Weighted clusters for the SU(3) Heisenberg model on a modulated square lattice, J = (0.8, 1, 0.5, 0.2)

SU(3) spins, each with three colours, sit on an infinite square lattice with a periodic pattern of couplings. Its 2D cell has seven sites (A1, A2, B1, B2, C1, C2, D), and B2(1,0) is B2 shifted by (1,0) cells. Each cell's 14 bonds form four symmetry classes:
class 1, J₁ = 0.8: A1–B2, A1–B2(1,0), A2–B1, A2–B1(1,0) (making chains)
class 2, J₂ = 1: A1–C1, A1–C1(1,0), A2–C2, A2–C2(−1,0) (making chains)
class 3, J₃ = 0.5: C1–C2, C1–C2(−1,0) (making chains)
class 4, J₄ = 0.2: B1–D, B1–D(−1,0), B2–D(0,−1), B2–D(1,−1) (making one-dimensional strands)
H = Σ J Pᵢⱼ counts each bond once. Pᵢⱼ swaps two sites' colours. Bound the ground-state energy per site, e.

Bounds are rounded outwards (lower ones down, upper ones up). Unless stated otherwise, gaps and percentages come from the printed numbers.

Let p₁, p₂, p₃, p₄ be the means of ⟨P⟩ over each class. Then e = (16/35)p₁ + (4/7)p₂ + (1/7)p₃ + (4/35)p₄. The contents of Young diagrams with at most three rows show 2p₁ + 2p₂ ≥ −2 on a four-arm star (A1, B2, C1, B2(1,0), C1(1,0)), 4p₄ ≥ −2 on a four-arm star (D, B1, B1(1,0), B2(0,1), B2(−1,1)), 2p₁ + 2p₄ ≥ −2 on a four-arm star (B1, A2, D, A2(−1,0), D(−1,0)) and 2p₂ + 2p₃ ≥ −2 on a four-arm star (C1, A1, C2, A1(−1,0), C2(−1,0)). Multiplying by 3/14, 3/140, 1/70 and 1/14 and summing gives e ≥ −0.6429.

Any state bounds e from above. These repeat a unit along the given cell vectors, perhaps with commuting or disjoint gates on top, so that interval arithmetic can evaluate them on the infinite lattice.
optimized unit | repeated by | e ≤
seven unentangled spins | (1,0) (0,1) | 10⁻⁶
two 10-site and one 1-site cluster | (3,0) (1,−1) | −0.3811
two 10-site and one 1-site cluster joined by six 3-site gates | (3,0) (2,−1) | −0.4198

For Anderson's cluster bound, spread one cell's total couplings, 3.2 for p₁, 4 for p₂, 1 for p₃ and 0.8 for p₄, over the matching terms in a cluster, to make an operator W. Averaged over its symmetry copies, ⟨W⟩ = 7e in the ground state, so e ≥ λ/7 for its lowest eigenvalue λ. The weights can be tuned, and other terms added with weights that cancel over equivalent places, since neither changes that average. These are three of 16 clusters tried with tuned weights, each the best trade-off of bound and simplicity in its size range, except II, picked as a weaker contrast:
I, a class-2 bond with its six neighbours and one further site: A1, C1, A1(−1,0), B2, C1(1,0), C2, B2(1,0), C2(−1,0), D(1,−1)
II, A1 with its four neighbours and four further sites: A1, B2, B2(1,0), D(1,−1), C1, C1(1,0), C2, B1(1,−1), B1(2,−1)
III, a class-2 bond with its six neighbours and three further sites: A1, C1, A1(−1,0), B2, C1(1,0), C2, B2(1,0), C2(−1,0), A1(1,0), C1(−1,0), D(1,−1)

The table has certified lower bounds on e, with the number of free weights in brackets. The gap is from a row's best bound to the best trial state's energy, relative to 0.8484, that state's depth below the infinite-temperature energy 3/7.
cluster | sites | bonds by class | equal weights | tuned weights | added pair terms | added three-site terms | gap | seconds
I | 9 | 3+3+3+2 | −0.6455 | −0.5815 (7) | −0.5620 (15) | −0.5478 (39) | 15% | 2
II | 9 | 2+2+2+4 | −0.6429 | −0.6429 (1) | −0.6429 (2) | −0.6429 (4) | 26% | 0.3
III | 11 | 4+5+4+2 | −0.5991 | −0.5533 (11) | −0.5443 (28) | not run | 15% | 12
On III, tuned weights close 26% of the gap from −0.5991 and added pair terms 5.0%.

Number the sites of III from 1 to 11. Each row's terms share its weight evenly.
for | terms | equal weight | mean in a ground state of that W | tuned weight
p₁ | 1–4 | 0.8 | −0.292 | 1.415
p₁ | 1–7 | 0.8 | −0.238 | 0.892
p₁ | 3–4 | 0.8 | −0.636 | 0.746
p₁ | 7–9 | 0.8 | −0.612 | 0.147
p₂ | 1–2 | 0.8 | −0.610 | 1.602
p₂ | 1–5 | 0.8 | −0.379 | 0.786
p₂ | 2–3 | 0.8 | −0.231 | 1.15
p₂ | 3–10 | 0.8 | −0.872 | 0.275
p₂ | 5–9 | 0.8 | −0.579 | 0.187
p₃ | 2–6 | 0.25 | 0.0001 | 0.405
p₃ | 2–8 | 0.25 | −0.419 | 0.422
p₃ | 5–6 | 0.25 | −0.511 | 0.121
p₃ | 8–10 | 0.25 | −0.111 | 0.052
p₄ | 4–11 | 0.4 | −0.276 | 0.525
p₄ | 7–11 | 0.4 | −0.659 | 0.275
Equal weights let p₂ be −0.872 on 3–10 but −0.231 on the equivalent 2–3. Tuning gives these two terms the weights 0.28 and 1.2, and both means become −0.476 in a mixture of the tuned W's lowest states. For the Young diagrams [4,4,3], [5,3,3], [5,4,2], [6,3,2], [6,4,1], W's lowest levels are −3.8726, −3.8724, −3.7791, −3.7577, −3.3162, and no other sector goes below the least of them. With these rounded weights, interval Cholesky factorization proves W ≥ −3.8727, so e ≥ −0.5533.

That optimum still tells apart operators that the lattice makes equivalent. Added terms equalize the sets (a), (b) and (c) in turn, each the best of up to four tried, using six of the 17 further free weights.
set | added terms | mean just before its turn | weight
(a) | P on 1–8 | 0.187 | 0.13
(a) | P on 3–6 | 0.057 | −0.05
(a) | P on 6–9 | −0.271 | −0.08
(b) | P on 2–7 | 0.003 | 0
(b) | P on 4–5 | −0.136 | −0.08
(b) | P on 4–10 | 0.155 | 0.08
(c) | P on 2–5 | 0.260 | 0.01
(c) | P on 2–10 | 0.307 | 0.02
(c) | P on 6–8 | −0.166 | −0.03
The 15 earlier weights are now 1.43, 1.06, 0.49, 0.22, 1.55, 1.11, 0.86, 0.16, 0.32, 0.4, 0.32, 0.21, 0.07, 0.49, 0.31. With this rounding, W ≥ −3.8328, so e ≥ −0.5476, a gain of 0.0057. With unrounded weights, the three steps bring 44.4%, 33.3% and 22.3% of the gain. The table's −0.5443 comes from a separate certificate, with all 28 free weights tuned to seven decimals.

The best lower bound is the table's entry for III with added pair terms, whose certificate isn't printed. So −0.5443 ≤ e ≤ −0.4198, which is 0.4198 to 0.5443 below the unentangled state's 0.
uncertified mean | optimum of cluster III | best trial state | difference × coefficient in e
p₁ | −0.4090 | −0.3862 | 0.0104
p₂ | −0.4841 | −0.4852 | −0.0006
p₃ | −0.2214 | 0.2320 | 0.0648
p₄ | −0.4292 | 0.0070 | 0.0499
The last column adds up to 0.1245, which is cluster III's gap.

Retuning cluster I, without added terms, at other values of J₃ gives these bounds, beside its uncertified means:
J₃ | e ≥ | p₁ | p₂ | p₃ | p₄
−0.1 | −0.5760 | −0.34 | −0.61 | 0.46 | −0.50
0.1 | −0.5594 | −0.35 | −0.61 | 0.06 | −0.50
0.3 | −0.5635 | −0.39 | −0.55 | −0.20 | −0.48
0.7 | −0.6052 | −0.46 | −0.45 | −0.44 | −0.43
0.9 | −0.6312 | −0.48 | −0.43 | −0.47 | −0.41
1.3 | −0.6865 | −0.50 | −0.40 | −0.50 | −0.38
Used as a trial state at another J₃, the original ground state has energy e + ((2/7)p₃)(J₃ − 0.5), which can't be below that row's bound. Since e ≤ −0.4198, J₃ = −0.1 gives p₃ ≤ (−0.5760 + 0.4198)/(−6/35) ≤ 0.912.